Weighted cluster bounds for the Hubbard model on a branched chain with five sites per cell at n = 4/5

Spin-½ electrons move on an infinite one-dimensional lattice with sites A, B, C, D and E in each cell. Each cell's bonds, with the far end's cell offset in brackets, are of three types:
  α: A–D, B–E
  β: B–C, C–D(1)
  γ: B–D
Coordination numbers are 1 for A and E, 3 for B and D, and 2 for C.

  H = −Σ_bonds t T_ij + Σ_sites U d_i,

with T_ij = Σ_σ (c†_iσ c_jσ + h.c.), n_i = n_i↑ + n_i↓ and d_i = n_i↑ n_i↓. Here t = 1 and U = 2. There are n = 4/5 electrons per site, or 4 per cell, and e is the ground-state energy per site. How well do clusters of 2 to 8 sites, and stars, bound e from below?

Bounds are rounded outwards (lower ones down, upper ones up), and levels are rounded down unless marked “about”. Unless stated otherwise, gaps and percentages come from the printed numbers.

Single bonds. Sharing each site's terms equally among its bonds writes H − μ Σ n_i, with μ = −0.9, as a sum of two-site operators h.
  α, 2 per cell (1 = A, 2 = D): h = −T_12 + 2 d_1 + (2/3) d_2 + 0.9 n_1 + 0.3 n_2. With N = 0 to 4 electrons the lowest levels are 0, 0.6 − 0.1√109 ≥ −0.4441, −0.4420, 47/15 − (1/30)√1741 ≥ 1.7424 and 76/15.
  β, 2 per cell (1 = B, 2 = C): h = −T_12 + (2/3) d_1 + d_2 + 0.3 n_1 + 0.45 n_2. The levels are 0, 0.375 − 0.025√1609 ≥ −0.6279, −0.8925, 0.9295 and 19/6.
  γ, 1 per cell (1 = B, 2 = D): h = −T_12 + (2/3)(d_1 + d_2) + 0.3(n_1 + n_2). The levels are 0, −0.7, 14/15 − (1/3)√37 ≥ −1.0943, 17/30 and 38/15.
A cell has ⟨Σ n_i⟩ = 4, so e ≥ [2 × (−0.4441) + 2 × (−0.8925) − 1.0943 − 0.9 × 4]/5 = −1.4735.

Stars. Give each site its own terms, with μ = 0.5, and half of each of its bonds. Its neighbours then enter through a single orbital 2, with hopping ½√(Σt²).
  A and E: Σt² = 1², so h = −0.5 T_12 + 2 d_1 − 0.5 n_1, with lowest levels 0, −0.25 − 0.25√5 ≥ −0.8091, −1.1618, 0.25 − 0.25√13 ≥ −0.6514 and 1 for N = 0 to 4.
  B and D: Σt² = 3 × 1², so h = −√0.75 T_12 + 2 d_1 − 0.5 n_1, with lowest levels 0, −0.25 − 0.25√13 ≥ −1.1514, −1.8421, 0.25 − 0.25√21 ≥ −0.8957 and 1 for N = 0 to 4.
  C: Σt² = 2 × 1², so h = −√0.5 T_12 + 2 d_1 − 0.5 n_1, with lowest levels 0, −1, −1.5420, 0.25 − 0.25√17 ≥ −0.7808 and 1 for N = 0 to 4.
So e ≥ [2 × (−1.1618) + 2 × (−1.8421) − 1.5420 + 0.5 × 4]/5 ≥ −1.1100.

Upper bounds come from trial states. Uncorrelated sites, filled at random so as to minimize just the on-site terms, have energy 0. A Hartree–Fock state (local spins up to 0.19, hardly any net spin) gives e ≤ −0.8398. Matrix-product states of bond dimension 16 and 40 give e ≤ −0.9021 and −0.9033. A gap is the distance from a lower bound to −0.9033, relative to the energy 0.9033 gained over the uncorrelated sites.

Anderson's clusters. Averaging a ground state over the lattice's symmetries keeps its energy and gives equivalent terms equal means. The equivalent sites are A ~ E and B ~ D. So if a cluster operator h has the same total coefficient, for each type of term, as one cell of H − μ Σ n_i, then 5e − 4μ = ⟨h⟩, which is at least the lowest level λ of h over all sectors of particle number and Sᶻ. Each bound has its own best μ, and a cluster's means refer to a mixture of the lowest states of h with the right density. Several clusters (I, II, …) may share h, and then their λ add. In equal sharing, each of them counts once for every symmetric copy that it has per cell. The table gives the lower bound on e when each total is shared equally, and when the shares are optimized. Sites are named by position, so B1 is site B of cell 1.
row | sites | shape | bonds | largest sector | equal weights | optimized | gap | seconds
(a) | A0 B0 D0; B0 C0 E0 | path; path | 1α 1γ; 1α 1β | 9 | −1.2108 | −1.1787 | 30% | 0.1
(b) | B0 C0 D0 E0 | star | 1α 1β 1γ | 36 | −1.0039 | −0.9534 | 5.5% | <0.1
(c) | A0 B0 C0 D0 E0 | tree | 2α 1β 1γ | 100 | −1.0612 | −0.9527 | 5.5% | 0.2
(d) | B0 C0 D0 E0 D1 | tree | 1α 2β 1γ | 100 | −1.0732 | −0.9374 | 3.8% | 0.2
(e) | C0 A1 B1 C1 D1 E1 | tree | 2α 2β 1γ | 400 | −0.9407 | −0.9407 | 4.1% | 0.2
(f) | A0 B0 C0 D0 E0 A1 D1 | tree | 3α 2β 1γ | 1225 | −0.9740 | −0.9313 | 3.1% | 1
(g) | B0 C0 A1 B1 C1 D1 E1 | tree | 2α 3β 1γ | 1225 | −0.9736 | −0.9217 | 2.0% | 1
(h) | B0 C0 A1 B1 C1 D1 E1 D2 | tree | 2α 4β 1γ | 4900 | −0.9866 | −0.9169 | 1.5% | 10
With equal weights (c), (d), (f), (g) and (h) each lose to some smaller cluster. Optimized, (d) with 5 sites beats every equal-weight row.

Number the sites as listed, from 1. Row (a) has bonds α 13, γ 23 in I and α 13, β 12 in II. Its optimized weights, at μ = 0.35, round to
  h on I = −0.73 T_13 − T_23 + 1.39 d_1 + 0.62 d_2 + 1.26 d_3 − 0.19 n_1 − 0.21 n_2 − 0.26 n_3.
  h on II = −1.27 T_13 − 2 T_12 + 2.61 d_3 + 2.12 d_1 + 2 d_2 − 0.51 n_3 − 0.23 n_1 − 0.35 n_2.
With 0, 1, 2, … electrons the lowest levels are about 0.00, −1.47, −2.590, −2.590, −1.95, −0.19, 1.95 on I; 0.00, −2.68, −4.705, −4.701, −3.20, 0.34, 4.55 on II. The proved minima give e ≥ [−2.5901 − 4.7052 + 0.35 × 4]/5 ≥ −1.1791. A separate certificate, not shown, has less rounded coefficients, and its own minima over all particle numbers give −1.1787.

Row (c) has bonds α 14 25, β 23, γ 24. Its optimized weights, at μ = 0.42, round to
  h = −0.02 T_14 − 1.98 T_25 − 2 T_23 − T_24 − 0.01 d_1 + 4.01 d_5 + 3.87 d_2 + 0.13 d_4 + 2 d_3 + 0.01 n_1 − 0.85 n_5 − 0.78 n_2 − 0.06 n_4 − 0.42 n_3.
The levels are about 0.00, −3.67, −6.35, −6.440, −6.444, −6.444, −6.421, −6.21, −4.51, 0.06, 5.80. The proved minimum gives e ≥ [−6.4441 + 0.42 × 4]/5 ≥ −0.9529. A separate certificate with less rounded coefficients gives −0.9527.

Row (d) has bonds α 14, β 12 25, γ 13. Its optimized weights, at μ = 0.37, round to
  h = −2 T_14 − 1.79 T_12 − 0.21 T_25 − T_13 + 4 d_4 + 3.85 d_1 + 0.07 d_3 + 0.08 d_5 + 2 d_2 − 0.74 n_4 − 0.76 n_1 − 0.05 n_3 + 0.07 n_5 − 0.37 n_2.
The levels are about 0.00, −3.51, −6.02, −6.145, −6.169, −6.168, −6.03, −5.60, −3.91, 0.60, 6.30. The proved minimum gives e ≥ [−6.1689 + 0.37 × 4]/5 ≥ −0.9378. A separate certificate with less rounded coefficients gives −0.9374.

Row (g) has bonds α 36 47, β 12 26 45, γ 46. In its certificate, at μ = 0.29, h is the sum over rows of the coefficient times the average of the operators.
operators | equal share | mean at equal shares (uncertified) | optimized coefficient, rounded
T_ij on α bonds, total −2:
  T_36 | 1/2 | 1.46 | −1.25
  T_47 | 1/2 | 1.30 | −0.75
T_ij on β bonds, total −2:
  T_12 | 1/3 | 1.59 | −0.34
  T_26 | 1/3 | 0.75 | −1.08
  T_45 | 1/3 | 1.11 | −0.58
d_i on A and E, total 4:
  d_3 | 1/2 | 0.08 | 2.46
  d_7 | 1/2 | 0.04 | 1.54
d_i on B and D, total 4:
  d_1 | 1/3 | 0.10 | 0.09
  d_4 | 1/3 | 0.16 | 1.52
  d_6 | 1/3 | 0.19 | 2.39
d_i on C, total 2:
  d_2 | 1/2 | 0.17 | 1.54
  d_5 | 1/2 | 0.03 | 0.46
n_i on A and E, total −0.58:
  n_3 | 1/2 | 0.80 | −0.23
  n_7 | 1/2 | 0.62 | −0.35
n_i on B and D, total −0.58:
  n_1 | 1/3 | 0.88 | 0.08
  n_4 | 1/3 | 0.89 | −0.37
  n_6 | 1/3 | 0.97 | −0.29
n_i on C, total −0.29:
  n_2 | 1/2 | 0.96 | −0.16
  n_5 | 1/2 | 0.55 | −0.13
The terms that leave no choice add −T_46.
The levels are about 0.00, −2.29, −4.12, −4.99, −5.67, −5.767, −5.769, −5.752, −5.35, −4.78, −3.50, −1.97, −0.07, 3.19, 7.10. The proved minimum gives e ≥ [−5.7693 + 0.29 × 4]/5 ≥ −0.9219. A separate certificate with less rounded coefficients gives −0.9217. Equal weights let ⟨T_12⟩ exceed ⟨T_26⟩ by 0.84, and the optimum brings both to about 1.11.

Reweighting (g) gains 0.0519, or 74% of its gap at equal weights. By the unrounded bounds of separate runs, reweighting only T_ij gives 49% of that gain, only d_i gives 38% and only n_i gives 35%. Reweighting all but T_ij gives 54%, all but d_i gives 63% and all but n_i gives 91%.

The gap 0.0184 of (g) splits among the terms of H by the difference of their uncertified means:
term | coefficient per site | mean in the bound | in the best trial state | part of the gap
T_ij on α bonds | −0.4 | 1.3246 | 1.3611 | −0.0146
T_ij on β bonds | −0.4 | 1.1108 | 1.0533 | 0.0230
T_ij on γ bonds | −0.2 | 0.7361 | 0.6868 | 0.0099
d_i on A and E | 0.8 | 0.0575 | 0.0605 | 0.0024
d_i on B and D | 0.8 | 0.1522 | 0.1518 | −0.0003
d_i on C | 0.4 | 0.0801 | 0.0749 | −0.0021
These approximate parts add up to 0.0183.

Result: −0.9169 ≤ e ≤ −0.9033, a gap of 1.5%. The lower bound comes from row (h), by a separate certificate that is not shown. The best mean-field energy found, −0.8398, is too high by 0.0635 to 0.0771.